Choosing operators to bound an ionization energy: 6 electrons in 6 orbitals of the molecule [CH3][GeH]([CH3])[NH2]

The molecule C₂H₉GeN (SMILES [CH3][GeH]([CH3])[NH2], with its heavy atoms numbered from the left). Bond lengths in Å: Ge–N 1.83; Ge–H8 1.51. We keep 6 electrons in 6 localized RHF/def2-SVP orbitals, and freeze the other 54. Filled in the mean field: 1 = σ(Ge–N), 2 = σ(Ge–H8), 3 = sp(N). Empty: 4 = σ*(Ge–N), 5 = σ*(Ge–H8), 6 = outer sp(N). Outer orbitals lie beyond the valence shells.

Let a_p and b_p remove an up and a down electron from orbital p, and E_pq = a_p†a_q + b_p†b_q. Then H = Σ h_pq E_pq + ½ Σ (pq|rs) (E_pq E_rs − δ_qr E_ps) is defined by these rounded integrals, with h_pq = h_qp and (pq|rs) = (qp|rs) = (rs|pq). Any others are set to zero. That can drop small repulsion integrals, apart from their mean field, which we add to h. With that and the rounding, this H is only a model of the active space. Energies are in millihartree.
h11 = −2932, h22 = −2080, h33 = −2530, h44 = −1753, h55 = −1468, h66 = −1348, h12 = −83, h13 = −163, h14 = 288, h15 = 25, h16 = −13, h23 = −20, h24 = −119, h25 = −49, h26 = 6, h34 = 33, h35 = 55, h36 = 415, h45 = −166, h46 = −37, h56 = −63
(11|11) = 689, (11|22) = 266, (11|33) = 527, (11|44) = 469, (11|55) = 298, (11|66) = 481, (22|22) = 580, (22|33) = 215, (22|44) = 302, (22|55) = 490, (22|66) = 221, (33|33) = 659, (33|44) = 378, (33|55) = 239, (33|66) = 575, (44|44) = 401, (44|55) = 317, (44|66) = 361, (55|55) = 458, (55|66) = 240, (66|66) = 536
(13|13) = 49, (14|14) = 100, (15|15) = 13, (16|16) = 20, (24|24) = 20, (25|25) = 112, (34|34) = 17, (36|36) = 130, (45|45) = 26, (46|46) = 22, (56|56) = 8
(11|12) = 11, (11|13) = 15, (11|14) = −115, (11|15) = −26, (11|16) = 14, (11|23) = 6, (11|24) = 33, (11|25) = 41, (11|34) = −17, (11|35) = −18, (11|36) = −127, (11|45) = 56, (11|56) = 22, (22|13) = 11, (22|14) = 33, (22|15) = 30, (22|23) = −9, (22|25) = −80, (22|26) = −6, (22|35) = 8, (22|36) = −9, (22|56) = −24, (33|13) = 41, (33|14) = −124, (33|15) = −29, (33|16) = −10, (33|24) = 26, (33|25) = 24, (33|34) = −8, (33|35) = −35, (33|36) = −160, (33|45) = 47, (33|46) = 28, (33|56) = 33, (44|12) = 7, (44|13) = 9, (44|14) = −41, (44|15) = −9, (44|24) = 9, (44|25) = 40, (44|34) = −12, (44|35) = −9, (44|36) = −78, (44|45) = 21, (44|56) = 8, (55|13) = 8, (55|14) = 27, (55|15) = 23, (55|23) = −6, (55|24) = 7, (55|25) = −59, (55|34) = −6, (55|35) = 7, (55|36) = −17, (55|56) = −19, (66|13) = 34, (66|14) = −111, (66|15) = −25, (66|16) = −6, (66|24) = 22, (66|25) = 22, (66|34) = −7, (66|35) = −29, (66|36) = −140, (66|45) = 41, (66|46) = 24, (66|56) = 28
(12|24) = 7, (12|25) = 11, (12|45) = 7, (13|14) = −10, (13|16) = −17, (13|34) = −17, (13|35) = −7, (13|36) = −18, (13|45) = 9, (13|46) = 27, (13|56) = 6, (14|15) = 22, (14|25) = 7, (14|35) = 14, (14|36) = 70, (14|45) = −16, (14|56) = −13, (15|24) = 6, (15|36) = 16, (16|34) = 14, (16|36) = 7, (16|46) = −14, (24|45) = 19, (25|26) = −8, (25|56) = 7, (34|36) = 12, (34|46) = −9, (35|36) = 18, (36|45) = −17, (36|56) = −16, (45|46) = 6

Let E₁ be the lowest energy of this finite-basis H for 6 electrons with total spin 0 (sector 1), and E₂ that for 5 electrons with total spin 1/2 (sector 2), in the same orbitals. To bound E₂ − E₁ we need both energies from both sides. ⟨H⟩ is linear in the moments γ_pq = ⟨E_pq⟩ and Γ(pq|rs) = ⟨E_pq E_rs⟩ − δ_qr γ_ps, the spin-free one- and two-electron reduced density matrices (RDMs). As H is real, we can take the state to be real, with γ_pq = γ_qp and Γ(pq|rs) = Γ(rs|pq) = Γ(qp|sr). Minimizing ⟨H⟩ over all values of the moments that meet a chosen set of necessary conditions is a semidefinite program, and gives a lower bound (the variational 2-RDM method, or bootstrap).

Our operators are the excitations E_pq, the triplet excitations M_pq = √6 b_p†a_q, the singlet pairs S_pq = b_q a_p + b_p a_q, the triplet pairs T_pq = √6 a_q a_p, the hole pairs S† and T†, and c_p = √2 a_p and c†. The square roots only clear fractions. Averaging a state over all directions of its spin leaves γ and Γ unchanged, so we always do so, for trial states too. Then γ and Γ determine the averages of our operators' products. Normal ordering gives
⟨E_pq†E_rs⟩ = δ_pr γ_qs + Γ(qp|rs)
⟨M_pq†M_rs⟩ = 3δ_pr γ_qs − Γ(qp|rs) − 2Γ(qs|rp)
⟨S_pq†S_rs⟩ = Γ(pr|qs) + Γ(ps|qr)
⟨T_pq†T_rs⟩ = Γ(pr|qs) − Γ(ps|qr)
For holes, add 2δ_pq w_rs + 2δ_rs w_pq − δ_ps w_rq − δ_rq w_ps to each Γ(pq|rs), where w = δ − γ.

The N-representability conditions that we impose are:
- Sum rules, two for the number of electrons and one for the total spin: in sector 1, Σ γ_pp = 6, Σ_r Γ(pq|rr) = 5γ_pq and Σ_r Γ(pr|rq) = −γ_pq, and in sector 2, Σ γ_pp = 5, Σ_r Γ(pq|rr) = 4γ_pq and Σ Γ(pq|qp) = −4.
- Box bounds: 0 ≤ γ_pp ≤ 2, 0 ≤ Γ(pp|qq) ≤ 4, and any other γ is within ±1 and Γ within ±2.
- ⟨A†A⟩ ≥ 0 for each single operator A above.
- The square O†O has ⟨O†O⟩ ≥ 0 for every real combination O of the operators in a chosen basis, so that their moment matrix ⟨A†B⟩ is positive semidefinite. It has a block for each type of operator, and the constant 1 counts as type E. Complete blocks give the P (S, T), Q (S†, T†) and G (E, M) conditions.

This H is small enough to diagonalize, so we do that first. To make a trial state for each sector, we take the main kets of its exact lowest state, and optimize and round their amplitudes. Each trial state, which we don't normalize, gives an upper bound. In its kets, pq creates the singlet pair a_p†b_q† + a_q†b_p†, pp creates a_p†b_p†, and a lone p creates a_p†.
ψ₁ = 500|11 22 33⟩ − 43|11 33 55⟩ − 29|11 22 66⟩ − 29|22 33 44⟩ − 12|14 22 36⟩ − 7|11 22 44⟩ − 6|22 33 45⟩ − 5|11 22 56⟩ − 5|11 33 44⟩ + 5|13 22 46⟩ − 4|14 22 35⟩ − 3|11 22 46⟩ + 3|11 55 66⟩ + 3|14 22 33⟩ − 3|15 22 36⟩ − 3|22 33 55⟩ − 3|22 33 66⟩ + 3|22 44 66⟩ + 3|33 44 55⟩ + 2|11 33 56⟩ + 2|12 33 45⟩ − 2|12 33 55⟩ − 2|13 22 44⟩ + |14 36 55⟩ + |22 36 44⟩
Its energy is U₁ ≈ −9254.996, and its correlation energy, counted from its first ket, is 33. The orbitals hold 1.99, 1.98, 1.99, 0.01, 0.02 and 0.01 electrons.

ψ₂ = 200|11 22 3⟩ − 54|22 33 1⟩ − 24|11 22 6⟩ − 18|11 55 3⟩ − 18|14 22 3⟩ + 12|11 24 3⟩ + 7|11 25 3⟩ − 7|22 44 3⟩ − 6|11 22 5⟩ + 5|22 33 4⟩ + 5|33 55 1⟩ + 4|13 22 4⟩ − 4|15 22 3⟩ − 4|24 33 1⟩ + 3|11 33 2⟩ − 3|11 44 3⟩ + 3|22 36 1⟩ + 3|22 44 6⟩ + 3|22 66 1⟩ − 3|25 33 1⟩ + 2|11 55 6⟩ − 2|14 22 6⟩ + 2|14 55 3⟩ − 2|22 33 6⟩ − 2|22 45 3⟩ + 2|22 46 1⟩ − 2|22 66 3⟩ − |11 45 3⟩ − |14 25 3⟩ − |15 22 6⟩ + |22 36 4⟩ + |22 45 6⟩
Its energy is U₂ ≈ −8874.722, and its correlation energy, counted from the determinant of its most occupied natural orbitals, is 19.4. The orbitals hold 1.91, 1.97, 1.05, 0.03, 0.02 and 0.01 electrons, each rounded separately. We also solve each sector with complete blocks beforehand, and use those bounds and the exact energies to decide when to stop.

Each sector's gap is its U minus its lower bound, a gain is a rise of that bound, and the window on E₂ − E₁ is the sum of the two gaps. We use one basis for both sectors. We start from 36 operators, and add 34 by a quick search in sector 1 that, after each solve, takes the candidate with the highest estimated gain per operator. That gives this basis:
Complete blocks: S, T
Block E: E11, E14, E22, E36, E41, E51, E53, E55, E63
Block S†: all but S24†, S26†, S35†, S45† and S56†
Block T†: all but T23†, T24†, T26†, T35†, T45† and T56†
The bounds are then −9272.65 and −8933.5.

At each step we look for single operators or groups of up to three that would rule out either sector's minimizer, and shortlist them by cheap estimates that use the trial states. We try each candidate by solving both sectors again, and keep the one that narrows the window most per operator. Those that we show or work through are picked afterwards: the winner, the best for each sector alone, and a sample that favours the better ones. We give each with the lowest eigenvalue that its block would have at each sector's minimizer. It can gain only where that is negative. Choices are made before rounding, and ties or very near ties are broken arbitrarily. Gains, losses and computed bounds follow from the rounded gaps, so a very small gain or loss shows as zero. Moments, matrix entries, weights and other diagnostics are each rounded from unrounded values, so they can disagree in the last digits, or show as zero when small. Numbers are computed in floating point unless they are called proved. Proved bounds are rounded outwards, and their differences come from the printed numbers. By the minimizer we mean the optimal moments, taken near their analytic centre if they aren't unique.

The dual solution is a certificate: it writes ⟨H⟩ as the bound plus nonnegative terms, such as weighted squares. A term's slack is its value in ψ, so the slacks add up to the gap and show where the bound, or ψ, falls short. In a tight certificate, an operator's square can therefore have a large weight only if the operator nearly annihilates ψ. A certificate's split into squares isn't unique, so squares that we quote in different places can come from different splits.

Step 1. The gaps are 17.65 and 58.8. We try 28 candidates, and show 7.
Sector 1. The off-diagonal moments that lower the minimizer's energy most, relative to ψ₁, are Γ(14|14) = −0.19 (−0.12 in ψ₁; coefficient 100 in ⟨H⟩, counting every term with this moment), Γ(36|36) = −0.17 (−0.12 in ψ₁; coefficient 130 in ⟨H⟩), Γ(25|25) = −0.22 (−0.17 in ψ₁; coefficient 112 in ⟨H⟩) and Γ(15|33) = 0.09 (0.00 in ψ₁; coefficient −58 in ⟨H⟩).
Sector 2. Terms with most slack, taking at most one from each block: the square of E14 + 0.81 E36 + 0.45 E22 + 0.32 E55 + … with weight 185 has 8; the square of S24 − 0.75 S16 + 0.7 S25 − 0.53 S55 + … with weight 24 has 8.
Sector 2. Off the diagonal, the energy is lowered most by Γ(14|33) = 0.03 (−0.18 in ψ₂; coefficient −248 in ⟨H⟩), γ13 = 0.34 (0.25 in ψ₂; coefficient −326 in ⟨H⟩) and γ12 = 0.15 (0.02 in ψ₂; coefficient −166 in ⟨H⟩).
The minimizer in sector 2 has γ23 = 0.37 (−0.01 in ψ₂; coefficient −40 in ⟨H⟩) and γ12 = 0.15 (0.02 in ψ₂; coefficient −166 in ⟨H⟩). For A = S25†, B = S15† and C = S35†,
⟨A†A⟩ = 2 − γ22 − γ55 + Γ(22|55) + Γ(25|52) = 0.13
⟨A†B⟩ = −γ12 + Γ(12|55) + Γ(15|52) = −0.15, ⟨B†B⟩ = 2 − γ11 − γ55 + Γ(11|55) + Γ(15|51) = 0.18
⟨A†C⟩ = −γ23 + Γ(23|55) + Γ(25|53) = −0.37, ⟨B†C⟩ = −γ13 + Γ(13|55) + Γ(15|53) = −0.34, ⟨C†C⟩ = 2 − γ33 − γ55 + Γ(33|55) + Γ(35|53) = 0.77
So O = A + 0.9B + 0.7C has ⟨O†O⟩ = −0.56, against 0.22 in ψ₂.
add | eigenvalue in sector 1 | in sector 2 | gain in sector 1 | in sector 2
E15 | −0.027 | −0.081 | 2.09 | 6.9
E33 | −0.0041 | −0.13 | 0.72 | 11.6
E54 | −0.013 | −0.0059 | 0.62 | 0.5
M22, M24 | −0.032 | −0.54 | 0.42 | 2.2
M25, M32, M52 | −0.21 | −0.00034 | 0.56 | 0.0
S35† | −0.15 | −0.33 | 0.90 | 20.2
T26† | −0.035 | −0.69 | 0.27 | 13.1
We keep S35†, which puts a singlet pair into sp(N) and σ*(Ge–H8). To see why S15† and S35† go together, note that S15†|22 33 1⟩ = S35†|11 22 3⟩. These kets have amplitudes −54 and 200 in ψ₂, so they cancel in S15† + 0.27 S35†. Its square averages to 0.027 in ψ₂, against 0.090 for S15† alone. The new certificate in sector 2 has S35† in the square of S25† + 0.9 S15† − 0.59 S33† + 0.34 S35† + …, with weight 51, and its cross terms with S35† supply −35 of the coefficient −40 of γ23 in ⟨H⟩.

Step 2. The gaps are 16.75 and 38.6. We try 29 candidates, and show 9.
The minimizer in sector 2 has Γ(11|24) = 0.00 (0.22 in ψ₂; coefficient 66 in ⟨H⟩) and Γ(22|24) = 0.28 (0.12 in ψ₂; coefficient 0 in ⟨H⟩). For A = E24, B = E11 and C = E22,
⟨A†A⟩ = γ44 + Γ(24|42) = 0.08
⟨A†B⟩ = Γ(11|24) = 0.00, ⟨B†B⟩ = γ11 + Γ(11|11) = 3.51
⟨A†C⟩ = γ24 + Γ(22|24) = 0.30, ⟨B†C⟩ = Γ(11|22) = 3.57, ⟨C†C⟩ = γ22 + Γ(22|22) = 3.81
So O = A + 0.7B − 0.7C has ⟨O†O⟩ = −0.25, against 0.064 in ψ₂.
add | eigenvalue 1 | eigenvalue 2 | gain 1 | gain 2
E13 | −0.00015 | −0.033 | 0.03 | 2.5
E15 | −0.026 | −0.048 | 1.99 | 4.3
E21 | −0.049 | −0.049 | 0.14 | 0.8
E24 | −0.013 | −0.14 | 0.08 | 3.0
E24, E33 | −0.023 | −0.32 | 0.89 | 12.6
E33 | −0.0039 | −0.13 | 0.55 | 9.7
S24† | −0.10 | −0.48 | 0.83 | 5.3
T23† | −0.041 | −0.37 | 0.28 | 2.6
T35† | −0.12 | −0.12 | 0.12 | 1.2
We keep E33, which counts the electrons in sp(N). The new certificate in sector 2 has E33 in the square of E14 + 0.66 E36 + 0.38 E22 − 0.2 E33 + 0.14 E41 + …, with weight 185, and its cross terms with E33 supply −86 of the coefficient −248 of Γ(14|33) in ⟨H⟩.

Step 3. The gaps are 16.20 and 28.92. We try 26 candidates, and show 6.
The minimizer in sector 2 has Γ(11|12) = 0.08 (0.02 in ψ₂; coefficient 22 in ⟨H⟩) and γ11 = 1.87 (1.91 in ψ₂). For A = M55, B = M21 and C = M11,
⟨A†A⟩ = 3γ55 − 3Γ(55|55) = 0.02
⟨A†B⟩ = −Γ(12|55) − 2Γ(15|52) = −0.020, ⟨B†B⟩ = 3γ11 − 2Γ(11|22) − Γ(12|21) = 0.17
⟨A†C⟩ = −Γ(11|55) − 2Γ(15|51) = −0.071, ⟨B†C⟩ = −3Γ(11|12) = −0.24, ⟨C†C⟩ = 3γ11 − 3Γ(11|11) = 0.36
So O = A + 0.8B + 0.7C has ⟨O†O⟩ = −0.10, against 0.14 in ψ₂.
add | eigenvalue 1 | eigenvalue 2 | gain 1 | gain 2
E15 | −0.025 | −0.080 | 1.99 | 5.56
E25 | −0.028 | −0.090 | 0.36 | 3.04
E34 | −0.012 | −0.027 | 0.40 | 1.30
E45 | −0.0090 | −0.020 | 0.32 | 1.32
M11, M21, M55 | −0.0013 | −0.042 | 0.01 | 0.80
S24† | −0.090 | −0.42 | 0.88 | 4.40
We keep E15, which moves an electron from σ*(Ge–H8) to σ(Ge–N). Since E15 takes an electron from the nearly empty σ*(Ge–H8), it nearly annihilates ψ₂, and its square averages to only 0.0027 there. The new certificate in sector 2 has E15 in the square of E14 + 0.55 E36 + 0.44 E22 + 0.36 E15 − 0.25 E33 + …, with weight 148, and its cross terms with E15 supply −27 of the coefficient −58 of Γ(15|33) in ⟨H⟩.

Step 4. The gaps are 14.21 and 23.36. We try 27 candidates, and show 8.
Sector 2. Slack in each block or other part of the certificate, leaving out any that rounds to zero: single operators 0.8, E 4.3, S 6.8, S† 4.4, T 4.3, T† 2.8.
The minimizer in sector 1 has Γ(23|63) = 0.05 (0.00 in ψ₁; coefficient 0 in ⟨H⟩) and Γ(16|32) = 0.06 (0.00 in ψ₁; coefficient 0 in ⟨H⟩). For A = M36, B = M21 and C = M23,
⟨A†A⟩ = 3γ66 − 2Γ(33|66) − Γ(36|63) = 0.05
⟨A†B⟩ = −Γ(12|36) − 2Γ(16|32) = −0.14, ⟨B†B⟩ = 3γ11 − 2Γ(11|22) − Γ(12|21) = 0.02
⟨A†C⟩ = −3Γ(23|63) = −0.14, ⟨B†C⟩ = 3γ13 − Γ(12|23) − 2Γ(13|22) = 0.01, ⟨C†C⟩ = 3γ33 − 2Γ(22|33) − Γ(23|32) = 0.02
So O = A + 0.7B + 0.7C has ⟨O†O⟩ = −0.31, against 0.065 in ψ₁.
add | eigenvalue 1 | eigenvalue 2 | gain 1 | gain 2
E12 | −0.017 | −0.032 | 0.32 | 0.69
E24 | −0.020 | −0.12 | 0.42 | 1.51
E35 | −0.032 | −0.067 | 1.71 | 1.73
E54 | −0.017 | −0.0076 | 1.03 | 0.57
E66 | −0.011 | −0.0028 | 1.21 | 0.22
M11, M31, M55 | −0.0017 | −0.026 | 0.01 | 0.16
M21, M23, M36 | −0.16 | 0.050 | 0.07 | 0.00
T35† | −0.052 | −0.16 | 0.17 | 2.19
We keep E35, which moves an electron from σ*(Ge–H8) to sp(N). Since E35 takes an electron from the nearly empty σ*(Ge–H8), it nearly annihilates ψ₂, and its square averages to only 0.010 there. The new certificate in sector 2 has E35 in the square of E36 + 0.83 E35 + 0.41 E22 − 0.18 E11 + …, with weight 38, and its cross terms with E35 supply −11 of the coefficient −36 of Γ(11|35) in ⟨H⟩.

Step 5. The gaps are 12.50 and 21.63. We try 28 candidates, and show 6.
The minimizer in sector 2 has Γ(15|23) = 0.12 (−0.01 in ψ₂; coefficient 0 in ⟨H⟩) and Γ(13|25) = −0.10 (0.02 in ψ₂; coefficient 0 in ⟨H⟩). For A = T15†, B = T12† and C = T35†,
⟨A†A⟩ = 6 − 3γ11 − 3γ55 + Γ(11|55) − Γ(15|51) = 0.29
⟨A†B⟩ = −3γ25 + Γ(11|25) − Γ(12|51) = −0.13, ⟨B†B⟩ = 6 − 3γ11 − 3γ22 + Γ(11|22) − Γ(12|21) = 0.09
⟨A†C⟩ = −3γ13 + Γ(13|55) − Γ(15|53) = −0.84, ⟨B†C⟩ = Γ(13|25) − Γ(15|23) = −0.22, ⟨C†C⟩ = 6 − 3γ33 − 3γ55 + Γ(33|55) − Γ(35|53) = 2.76
So O = A + 0.9B + 0.4C has ⟨O†O⟩ = −0.26, against 0.14 in ψ₂.
add | eigenvalue 1 | eigenvalue 2 | gain 1 | gain 2
E23 | −0.045 | −0.012 | 0.04 | 0.08
E25 | −0.034 | −0.038 | 0.42 | 0.95
E66 | −0.010 | −0.0025 | 1.15 | 0.20
M55, M56 | −0.016 | −0.0049 | 0.40 | 0.02
T24† | −0.033 | −0.091 | 0.13 | 1.80
T35† | −0.046 | −0.18 | 0.47 | 2.54
We keep T35†, which puts a triplet pair into sp(N) and σ*(Ge–H8).

Step 6. The gaps are 12.03 and 19.09. We try 25 candidates, and show 9.
Sector 2. Terms with most slack: the square of E14 + 0.91 E36 + 0.39 E22 + 0.36 E15 + … with weight 175 has 3.0; the square of S24 + 0.39 S25 − 0.36 S55 + 0.27 S26 + … with weight 78 has 2.7; the square of T16 + 0.95 T36 − 0.87 T14 + 0.68 T34 + … with weight 26 has 1.5.
The minimizer in sector 2 has Γ(22|24) = 0.22 (0.12 in ψ₂; coefficient 0 in ⟨H⟩), γ24 = 0.07 (0.11 in ψ₂; coefficient −238 in ⟨H⟩), γ22 = 1.968, γ44 = 0.04, Γ(22|22) = 1.96, Γ(22|44) = 0.06 and Γ(24|42) = 0.01. For O = S22† − S24†,
⟨O†O⟩ = [4 − 4γ22 + 2Γ(22|22)] + [2 − γ22 − γ44 + Γ(22|44) + Γ(24|42)] − 2[2Γ(22|24) − 2γ24] = 0.05 + 0.06 − 0.60 = −0.49, against 0.058 in ψ₂.
add | eigenvalue 1 | eigenvalue 2 | gain 1 | gain 2
E16 | −0.010 | −0.021 | 0.21 | 0.53
E24 | −0.017 | −0.15 | 0.35 | 1.56
E54 | −0.012 | −0.0048 | 0.87 | 0.45
E66 | −0.0081 | −0.0017 | 1.00 | 0.14
M25, M52 | −0.0032 | −0.017 | 0.06 | 0.36
S24† | −0.060 | −0.26 | 0.74 | 1.70
S56† | −0.017 | −0.0041 | 0.66 | 0.19
T23† | −0.18 | −0.17 | 0.07 | 0.24
T24† | −0.037 | −0.021 | 0.20 | 0.51
We keep S24†, which puts a singlet pair into σ(Ge–H8) and σ*(Ge–N).

Step 7. The gaps are 11.29 and 17.39. We try 25 candidates, and show 6.
The minimizer in sector 2 has Γ(12|63) = 0.07 (0.00 in ψ₂; coefficient 0 in ⟨H⟩). For A = E36, B = E12 and C = E11,
⟨A†A⟩ = γ66 + Γ(36|63) = 0.019
⟨A†B⟩ = Γ(12|63) = 0.067, ⟨B†B⟩ = γ22 + Γ(12|21) = 0.08
⟨A†C⟩ = Γ(11|36) = −0.22, ⟨B†C⟩ = γ12 + Γ(11|12) = 0.05, ⟨C†C⟩ = γ11 + Γ(11|11) = 3.67
So O = A − 0.6B + 0.1C has ⟨O†O⟩ = −0.046, against 0.037 in ψ₂.
add | eigenvalue 1 | eigenvalue 2 | gain 1 | gain 2
1 | −0.0015 | −0.0012 | 0.36 | 0.07
E12 | −0.10 | −0.059 | 0.29 | 1.44
E64 | −0.0084 | −0.0016 | 0.25 | 0.03
E66 | −0.0073 | −0.0013 | 0.91 | 0.11
M22, M26 | −0.0086 | −0.11 | 0.04 | 0.34
S26† | −0.063 | −0.086 | 0.16 | 0.65
We keep E12, which moves an electron from σ(Ge–H8) to σ(Ge–N).

Step 8. The gaps are 11.00 and 15.95. We try 26 candidates, and show 9.
The minimizer in sector 2 has Γ(12|36) = −0.032 (0.002 in ψ₂; coefficient 0 in ⟨H⟩), γ11 = 1.891, γ66 = 0.018, Γ(12|21) = −1.874, Γ(12|41) = −0.12, Γ(14|36) = −0.08, Γ(14|41) = 0.02 and Γ(36|63) = 0.001. For O = E21 + 0.9 E36 + 0.1 E41,
⟨O†O⟩ = [γ11 + Γ(12|21)] + 0.81[γ66 + Γ(36|63)] + 0.01[γ11 + Γ(14|41)] + 1.8Γ(12|36) + 0.2Γ(12|41) + 0.18Γ(14|36) = 0.017 + 0.015 + 0.019 − 0.058 − 0.024 − 0.014 = −0.045, against 0.032 in ψ₂.
add | eigenvalue 1 | eigenvalue 2 | gain 1 | gain 2
E21 | −0.0056 | −0.035 | 0.07 | 0.17
E25 | −0.027 | −0.012 | 0.26 | 0.22
E25, E52 | −0.060 | −0.029 | 0.53 | 2.03
E34 | −0.026 | −0.035 | 0.65 | 0.67
E66 | −0.0075 | −0.0019 | 0.88 | 0.17
M55, M56 | −0.018 | −0.010 | 0.47 | 0.29
M55, M56, M65 | −0.025 | −0.012 | 0.50 | 0.30
S45† | −0.012 | −0.020 | 0.46 | 0.54
T24† | −0.025 | −0.016 | 0.23 | 0.29
We keep E34, which moves an electron from σ*(Ge–N) to sp(N). The new certificate in sector 2 has E34 in the square of E34 + 0.29 E14 + 0.19 E36 + 0.1 E33 + …, with weight 64, and its cross terms with E34 supply 13 of the coefficient 66 of γ34 in ⟨H⟩.

Step 9. The gaps are 10.35 and 15.28. We try 29 candidates, and show 11.
Sector 1. Slack by part: single operators 0.1, E 1.9, S 3.5, S† 2.3, T 2.0, T† 0.6.
The minimizer in sector 2 has Γ(34|43) = −0.035 (−0.020 in ψ₂; coefficient 17 in ⟨H⟩) and Γ(24|43) = −0.010 (−0.002 in ψ₂; coefficient 0 in ⟨H⟩). For A = E34, B = E24, C = E12 and D = E22,
⟨A†A⟩ = γ44 + Γ(34|43) = 0.0036
⟨A†B⟩ = Γ(24|43) = −0.0095, ⟨B†B⟩ = γ44 + Γ(24|42) = 0.0313
⟨A†C⟩ = Γ(12|43) = −0.0127, ⟨B†C⟩ = Γ(12|42) = −0.007, ⟨C†C⟩ = γ22 + Γ(12|21) = 0.090
⟨A†D⟩ = Γ(22|34) = −0.021, ⟨B†D⟩ = γ24 + Γ(22|24) = 0.263, ⟨C†D⟩ = Γ(12|22) = 0.03, ⟨D†D⟩ = γ22 + Γ(22|22) = 3.93
So O = A + 0.6B + 0.2C − 0.03D has ⟨O†O⟩ = −0.0047, against 0.0067 in ψ₂.
add | eigenvalue 1 | eigenvalue 2 | gain 1 | gain 2
E16 | −0.012 | −0.019 | 0.32 | 0.68
E24 | −0.0053 | −0.0062 | 0.06 | 0.18
E25 | −0.026 | −0.011 | 0.26 | 0.19
E25, E52 | −0.059 | −0.026 | 0.56 | 1.91
E32 | −0.0093 | −0.016 | 0.04 | 0.57
E42 | −0.0010 | −0.0049 | 0.05 | 0.22
E54 | −0.011 | −0.0024 | 0.80 | 0.16
E66 | −0.0081 | −0.0022 | 0.93 | 0.18
M25, M52 | −0.0019 | −0.018 | 0.02 | 0.78
M55, M56 | −0.016 | −0.0094 | 0.34 | 0.24
T24† | −0.019 | −0.015 | 0.19 | 0.28
We keep E25 and E52. Note that E25|11 55 3⟩ = E52|11 22 3⟩. These kets have amplitudes −18 and 200 in ψ₂, so they cancel in E25 + 0.09 E52. Its square averages to 0.0055 in ψ₂, against 0.021 for E25 alone. The new certificate in sector 2 has E52 in the square of E25 − 0.15 E22 + 0.1 E52 + 0.09 E11 + …, with weight 263, and its cross terms with E52 supply 50 of the coefficient 112 of Γ(25|25) in ⟨H⟩.

Step 10. The gaps are 9.79 and 13.37. We try 28 candidates, and show 6.
Sector 2. Terms with most slack: the square of E14 + 0.83 E36 + 0.38 E22 + 0.33 E15 + … with weight 203 has 2.4; the square of S45 − 0.78 S26 − 0.71 S56 + 0.65 S44 + … with weight 25 has 1.3; the square of S11† + 0.95 S13† + 0.92 S33† − 0.42 S14† + … with weight 35 has 1.0.
The minimizer in sector 1 has Γ(15|66) = 0.012 (0.000 in ψ₁; coefficient −50 in ⟨H⟩). For A = E15, B = E66, C = E55 and D = E41,
⟨A†A⟩ = γ55 + Γ(15|51) = 0.0054
⟨A†B⟩ = Γ(15|66) = 0.0118, ⟨B†B⟩ = γ66 + Γ(66|66) = 0.0306
⟨A†C⟩ = Γ(15|55) = 0.0008, ⟨B†C⟩ = Γ(55|66) = 0.0181, ⟨C†C⟩ = γ55 + Γ(55|55) = 0.039
⟨A†D⟩ = Γ(14|15) = −0.046, ⟨B†D⟩ = Γ(14|66) = 0.007, ⟨C†D⟩ = Γ(14|55) = −0.01, ⟨D†D⟩ = γ11 + Γ(14|41) = 1.99
So O = A − 0.5B + 0.2C + 0.03D has ⟨O†O⟩ = −0.0018, against 0.0068 in ψ₁.
add | eigenvalue 1 | eigenvalue 2 | gain 1 | gain 2
E26 | −0.014 | −0.062 | 0.42 | 0.95
E54 | −0.012 | −0.0031 | 0.92 | 0.33
E66 | −0.0094 | −0.0026 | 1.04 | 0.22
M22, M26 | −0.011 | −0.12 | 0.07 | 0.42
M55, M56 | −0.017 | −0.0013 | 0.42 | 0.00
S26† | −0.045 | −0.10 | 0.12 | 0.72
We keep E26, which moves an electron from outer sp(N) to σ(Ge–H8).

Step 11. The gaps are 9.37 and 12.42. We try 27 candidates, and show 8.
The minimizer in sector 2 has Γ(11|22) = 3.746 (3.768 in ψ₂) and Γ(15|22) = −0.079 (−0.064 in ψ₂; coefficient 60 in ⟨H⟩). For A = S12†, B = S25†, C = S11† and D = S45†,
⟨A†A⟩ = 2 − γ11 − γ22 + Γ(11|22) + Γ(12|21) = 0.008
⟨A†B⟩ = −γ15 + Γ(12|25) + Γ(15|22) = −0.0037, ⟨B†B⟩ = 2 − γ22 − γ55 + Γ(22|55) + Γ(25|52) = 0.020
⟨A†C⟩ = −2γ12 + 2Γ(11|12) = −0.003, ⟨B†C⟩ = 2Γ(12|15) = 0.000, ⟨C†C⟩ = 4 − 4γ11 + 2Γ(11|11) = 0.026
⟨A†D⟩ = Γ(14|25) + Γ(15|24) = −0.107, ⟨B†D⟩ = −γ24 + Γ(24|55) + Γ(25|54) = −0.135, ⟨C†D⟩ = 2Γ(14|15) = −0.11, ⟨D†D⟩ = 2 − γ44 − γ55 + Γ(44|55) + Γ(45|54) = 1.95
So O = A + 0.7B + 0.5C + 0.1D has ⟨O†O⟩ = −0.016, against 0.010 in ψ₂.
add | eigenvalue 1 | eigenvalue 2 | gain 1 | gain 2
E32 | −0.0056 | −0.0074 | 0.04 | 0.20
E54 | −0.011 | −0.0037 | 0.82 | 0.36
E65 | −0.011 | −0.00061 | 0.45 | 0.03
E66 | −0.0086 | −0.0027 | 0.89 | 0.18
M11, M33 | −0.0081 | 0.27 | 0.15 | 0.00
M16, M22, M23 | −0.00023 | −0.047 | 0.00 | 0.03
S26† | −0.15 | −0.044 | 0.07 | 0.12
S45† | −0.013 | −0.031 | 0.43 | 0.79
We keep S45†, which puts a singlet pair into σ*(Ge–N) and σ*(Ge–H8).

Step 12. The gaps are 8.94 and 11.63. We try 28 candidates, and show 6.
The minimizer in sector 1 has Γ(12|16) = 0.078 (0.00 in ψ₁; coefficient 0 in ⟨H⟩), γ11 = 1.983, γ22 = 1.98, γ66 = 0.02, Γ(11|11) = 1.98, Γ(22|66) = 0.01 and Γ(26|62) = 0.00. For O = S26† − 0.9 S11†,
⟨O†O⟩ = [2 − γ22 − γ66 + Γ(22|66) + Γ(26|62)] + 0.81[4 − 4γ11 + 2Γ(11|11)] − 3.6Γ(12|16) = 0.01 + 0.02 − 0.28 = −0.25, against 0.027 in ψ₁.
add | eigenvalue 1 | eigenvalue 2 | gain 1 | gain 2
1 | −0.0019 | −0.0014 | 0.48 | 0.10
E16 | −0.013 | −0.012 | 0.31 | 0.57
E64 | −0.0059 | −0.0019 | 0.16 | 0.07
E66 | −0.0090 | −0.0034 | 0.92 | 0.24
S26† | −0.17 | −0.048 | 0.08 | 0.10
S56† | −0.011 | −0.0024 | 0.42 | 0.10
We keep E66, which counts the electrons in outer sp(N). The sum E33 + E66 counts the electrons in sp(N) and outer sp(N) together, and that number fluctuates much less than its parts: its variance is 0.0015 in ψ₁, against 0.018 for E66 alone. The new certificate in sector 1 has E66 in the square of E14 + 0.87 E36 + 0.52 E22 − 0.31 E33 − 0.31 E66 + …, with weight 132.

Step 13. The gaps are 8.02 and 11.39. We try 27 candidates, and show 8.
The minimizer in sector 2 has Γ(16|43) = −0.004 (−0.001 in ψ₂; coefficient 28 in ⟨H⟩) and Γ(34|43) = −0.030 (−0.020 in ψ₂; coefficient 17 in ⟨H⟩). For A = E16, B = E34 and C = E63,
⟨A†A⟩ = γ66 + Γ(16|61) = 0.0010
⟨A†B⟩ = Γ(16|43) = −0.0044, ⟨B†B⟩ = γ44 + Γ(34|43) = 0.006
⟨A†C⟩ = Γ(16|36) = −0.047, ⟨B†C⟩ = Γ(34|36) = −0.021, ⟨C†C⟩ = γ33 + Γ(36|63) = 1.06
So O = A + 0.6B + 0.06C has ⟨O†O⟩ = −0.0055, against 0.0052 in ψ₂.
add | eigenvalue 1 | eigenvalue 2 | gain 1 | gain 2
E16 | −0.015 | −0.010 | 0.42 | 0.60
E31 | −0.0019 | −0.0044 | 0.03 | 0.15
E65 | −0.010 | −0.0011 | 0.51 | 0.05
M16, M21 | −0.093 | 0.0016 | 0.01 | 0.00
M33, M66 | −0.0076 | 0.038 | 0.11 | 0.00
T23† | −0.012 | −0.013 | 0.05 | 0.07
T23†, T26† | −0.013 | −0.026 | 0.16 | 0.09
T23†, T26†, T56† | −0.013 | −0.030 | 0.27 | 0.20
We keep E16, which moves an electron from outer sp(N) to σ(Ge–N). The new certificate in sector 2 has E16 in the square of E16 + 0.87 E36 + 0.57 E34 + 0.08 E63 + …, with weight 74, and its cross terms with E16 supply 11 of the coefficient 14 of Γ(16|36) in ⟨H⟩.

Step 14. The gaps are 7.60 and 10.79. We try 27 candidates, and show 10.
The minimizer in sector 1 has Γ(34|56) = −0.013 (0.000 in ψ₁; coefficient 0 in ⟨H⟩), Γ(34|43) = −0.016 (−0.011 in ψ₁; coefficient 17 in ⟨H⟩), γ44 = 0.017, γ55 = 0.019 and Γ(56|65) = −0.004. For O = E34 + 0.6 E65,
⟨O†O⟩ = [γ44 + Γ(34|43)] + 0.36[γ55 + Γ(56|65)] + 1.2Γ(34|56) = 0.0010 + 0.0054 − 0.0156 = −0.0092, against 0.0068 in ψ₁.
add | eigenvalue 1 | eigenvalue 2 | gain 1 | gain 2
1 | −0.0015 | −0.0017 | 0.27 | 0.32
E23 | −0.016 | −0.031 | 0.04 | 0.13
E32 | −0.015 | −0.0067 | 0.08 | 0.22
E42 | −0.013 | −0.0052 | 0.42 | 0.34
E45 | −0.012 | −0.0011 | 0.63 | 0.08
E54 | −0.0089 | −0.0040 | 0.55 | 0.37
E65 | −0.010 | −0.00094 | 0.46 | 0.05
M25, M41, M52 | −0.020 | −0.0037 | 0.65 | 0.04
S26† | −0.051 | −0.041 | 0.02 | 0.11
T24† | −0.023 | −0.015 | 0.24 | 0.33
We keep E54, which moves an electron from σ*(Ge–N) to σ*(Ge–H8).

Step 15. The gaps are 7.05 and 10.42. We try 27 candidates, and show 8.
Sector 2. Slack by part: E 2.6, S 2.4, S† 2.8, T 1.5, T† 1.1.
Sector 2. Off the diagonal, the energy is lowered most by Γ(14|14) = −0.11 (−0.06 in ψ₂; coefficient 100 in ⟨H⟩), Γ(14|36) = −0.061 (−0.032 in ψ₂; coefficient 140 in ⟨H⟩) and γ24 = 0.130 (0.113 in ψ₂; coefficient −238 in ⟨H⟩).
The minimizer in sector 1 has Γ(15|24) = −0.153 (−0.01 in ψ₁; coefficient 12 in ⟨H⟩), γ22 = 1.98, γ55 = 0.018, Γ(15|51) = −0.016 and Γ(24|42) = −0.01. For O = E15 + 0.1 E42,
⟨O†O⟩ = [γ55 + Γ(15|51)] + 0.01[γ22 + Γ(24|42)] + 0.2Γ(15|24) = 0.0020 + 0.0197 − 0.0306 = −0.0089, against 0.019 in ψ₁.
add | eigenvalue 1 | eigenvalue 2 | gain 1 | gain 2
E42 | −0.012 | −0.0058 | 0.32 | 0.35
E43 | −0.0029 | −0.0028 | 0.23 | 0.13
E44 | −0.0023 | −0.0042 | 0.07 | 0.30
E64 | −0.0031 | −0.0025 | 0.07 | 0.21
E65 | −0.011 | −0.0020 | 0.41 | 0.06
M11, M33 | −0.010 | 0.26 | 0.32 | 0.00
S56† | −0.0081 | −0.0030 | 0.36 | 0.16
T24† | −0.012 | −0.020 | 0.09 | 0.36
We keep E42, which moves an electron from σ(Ge–H8) to σ*(Ge–N).

Step 16. The gaps are 6.73 and 10.07. We try 26 candidates, and show 8.
Sector 1. Slack by part: single operators 0.1, E 1.9, S 1.5, S† 1.3, T 1.6, T† 0.3.
Sector 1. Terms with most slack: the square of E22 + 0.93 E36 + 0.66 E55 + 0.61 E14 + … with weight 51 has 0.7; the square of S16 − 0.28 S34 − 0.27 S46 − 0.14 S66 + … with weight 74 has 0.5.
The minimizer in sector 1 has Γ(25|26) = 0.05 (0.01 in ψ₁; coefficient −16 in ⟨H⟩) and Γ(25|25) = −0.182 (−0.171 in ψ₁; coefficient 112 in ⟨H⟩). For A = S22†, B = S55† and C = S56†,
⟨A†A⟩ = 4 − 4γ22 + 2Γ(22|22) = 0.0354
⟨A†B⟩ = 2Γ(25|25) = −0.364, ⟨B†B⟩ = 4 − 4γ55 + 2Γ(55|55) = 3.96
⟨A†C⟩ = 2Γ(25|26) = 0.108, ⟨B†C⟩ = −2γ56 + 2Γ(55|56) = −0.01, ⟨C†C⟩ = 2 − γ55 − γ66 + Γ(55|66) + Γ(56|65) = 1.97
So O = A + 0.1B − 0.05C has ⟨O†O⟩ = −0.0036, against 0.0047 in ψ₁.
add | eigenvalue 1 | eigenvalue 2 | gain 1 | gain 2
1 | −0.00073 | −0.0012 | 0.10 | 0.13
E24 | −0.0072 | −0.0044 | 0.17 | 0.07
E31 | −0.00018 | −0.0061 | 0.01 | 0.12
E32 | −0.0030 | −0.0081 | 0.03 | 0.16
E65 | −0.012 | −0.0032 | 0.39 | 0.08
M11, M33 | −0.0095 | 0.26 | 0.28 | 0.00
S56† | −0.0084 | −0.0029 | 0.36 | 0.16
T24† | −0.0022 | −0.022 | 0.06 | 0.37
We keep S56†, which puts a singlet pair into σ*(Ge–H8) and outer sp(N).

Step 17. The gaps are 6.37 and 9.91. We try 26 candidates, and show 7.
Sector 1. Off the diagonal, the energy is lowered most by Γ(36|36) = −0.147 (−0.115 in ψ₁; coefficient 130 in ⟨H⟩), Γ(14|14) = −0.16 (−0.12 in ψ₁; coefficient 100 in ⟨H⟩), Γ(14|33) = 0.032 (0.022 in ψ₁; coefficient −248 in ⟨H⟩) and Γ(16|34) = −0.04 (0.03 in ψ₁; coefficient 28 in ⟨H⟩).
The minimizer in sector 1 has Γ(34|56) = −0.013 (0.000 in ψ₁; coefficient 0 in ⟨H⟩), γ44 = 0.015, γ55 = 0.019, Γ(34|43) = −0.014 and Γ(56|65) = −0.005. For O = E34 + 0.6 E65,
⟨O†O⟩ = [γ44 + Γ(34|43)] + 0.36[γ55 + Γ(56|65)] + 1.2Γ(34|56) = 0.0010 + 0.0050 − 0.0156 = −0.0096, against 0.0068 in ψ₁.
add | eigenvalue 1 | eigenvalue 2 | gain 1 | gain 2
E13 | −0.00022 | −0.0035 | 0.01 | 0.17
E61 | −0.0023 | −0.0019 | 0.14 | 0.23
E65 | −0.012 | −0.0033 | 0.48 | 0.08
M16, M22, M23 | −0.00060 | −0.056 | 0.00 | 0.03
M25, M41, M52 | −0.011 | −0.0059 | 0.36 | 0.06
T24† | −0.015 | −0.024 | 0.08 | 0.38
T26† | −0.0012 | −0.042 | 0.04 | 0.06
We keep E65, which moves an electron from σ*(Ge–H8) to outer sp(N).

Step 18. The gaps are 5.89 and 9.83. We try 25 candidates, and show 5.
The minimizer in sector 2 has γ33 = 1.058 (1.052 in ψ₂) and Γ(12|34) = −0.014 (0.000 in ψ₂; coefficient 0 in ⟨H⟩). For A = T13†, B = T24† and C = T34†,
⟨A†A⟩ = 6 − 3γ11 − 3γ33 + Γ(11|33) − Γ(13|31) = 0.017
⟨A†B⟩ = Γ(12|34) − Γ(14|32) = −0.029, ⟨B†B⟩ = 6 − 3γ22 − 3γ44 + Γ(22|44) − Γ(24|42) = 0.047
⟨A†C⟩ = 3γ14 + Γ(13|34) − Γ(14|33) = −0.20, ⟨B†C⟩ = −3γ23 + Γ(23|44) − Γ(24|43) = 0.06, ⟨C†C⟩ = 6 − 3γ33 − 3γ44 + Γ(33|44) − Γ(34|43) = 2.79
So O = A + 0.5B + 0.06C has ⟨O†O⟩ = −0.011, against 0.027 in ψ₂.
add | eigenvalue 1 | eigenvalue 2 | gain 1 | gain 2
E24 | −0.0091 | −0.0044 | 0.18 | 0.07
E43 | −0.0027 | −0.0017 | 0.23 | 0.11
E46 | −0.0034 | −0.0016 | 0.05 | 0.14
E64 | −0.0045 | −0.0022 | 0.11 | 0.20
T24† | −0.0021 | −0.020 | 0.04 | 0.34
We keep T24†, which puts a triplet pair into σ(Ge–H8) and σ*(Ge–N). The new certificate in sector 2 has T24† in the square of T14† + 0.51 T15† + 0.45 T25† + 0.2 T24† + …, with weight 55, and its cross terms with T24† supply −67 of the coefficient −166 of γ12 in ⟨H⟩.

With 19 operators added, the gaps are 5.85 and 9.49. We stop here to keep the program small. Complete blocks would leave 1.916 and 4.75. This is what each of the earlier choices is now worth:
operators | loss in sector 1 if removed | in sector 2
S35† | 0.12 | 1.49
E33 | 0.87 | 5.37
E15 | 1.71 | 2.42
E35 | 1.24 | 1.05
T35† | 0.19 | 0.71
S24† | 0.36 | 1.30
E12 | 0.08 | 0.85
E34 | 0.92 | 0.59
E25, E52 | 0.78 | 2.60
E26 | 0.07 | 0.89
S45† | 0.45 | 0.68
E66 | 0.75 | 0.15
E16 | 0.44 | 0.72
E54 | 0.40 | 0.44
E42 | 0.30 | 0.36
S56† | 0.42 | 0.16
E65 | 0.44 | 0.04

The sum-of-squares certificate for the conditions that we chose, rounded to rational numbers and verified in exact arithmetic, proves E₁ ≥ −9260.85. These are some of its main squares:
weight | operator | slack
419 | E36 + 0.35 E14 + 0.13 E22 + 0.12 E55 + … | 0.3
231 | S22† − 0.19 S25† + 0.09 S55† − 0.05 S24† + … | 0.1
227 | E14 + 0.24 E22 + 0.23 E15 + 0.23 E55 + … | 0.4
96 | S33† − 0.26 S36† + 0.12 S11† − 0.08 S14† + … | 0.2
The sum E22 + E55 counts the electrons in σ(Ge–H8) and σ*(Ge–H8) together, and that number fluctuates much less than its parts: its variance is 0.0015 in ψ₁, against 0.030 for E22 alone.

The sum-of-squares certificate for the conditions that we chose, rounded to rational numbers and verified in exact arithmetic, proves E₂ ≥ −8884.21. These are some of its main squares:
weight | operator | slack
308 | E25 − 0.18 E22 + 0.11 E11 + 0.1 E54 + … | 0.2
286 | E36 + 0.66 E14 + 0.25 E16 + 0.24 E22 + … | 1.2
123 | S13† − 0.19 S16† + 0.19 S33† − 0.17 S34† + … | 0.7
57 | T14† + 0.5 T15† + 0.44 T25† + 0.27 T16† + … | 0.4
Note that S13†|14 22 3⟩ = −S34†|11 22 3⟩ and S13†|13 22 4⟩ = 2 S34†|11 22 3⟩. In ψ₂, |14 22 3⟩, |13 22 4⟩ and |11 22 3⟩ have amplitudes −18, 4 and 200, so they cancel in S13† − 0.13 S34†. Its square averages to 0.0052 in ψ₂, against 0.018 for S13† alone.

With the trial states, we have proved −9260.85 ≤ E₁ ≤ −9254.99 and −8884.21 ≤ E₂ ≤ −8874.72, and so 370.78 ≤ E₂ − E₁ ≤ 386.13. In particular, sector 1 is the lower. This holds for this rounded H, and is not a bound for the real molecule. Our earlier diagonalization gave E₂ − E₁ ≈ 379.67.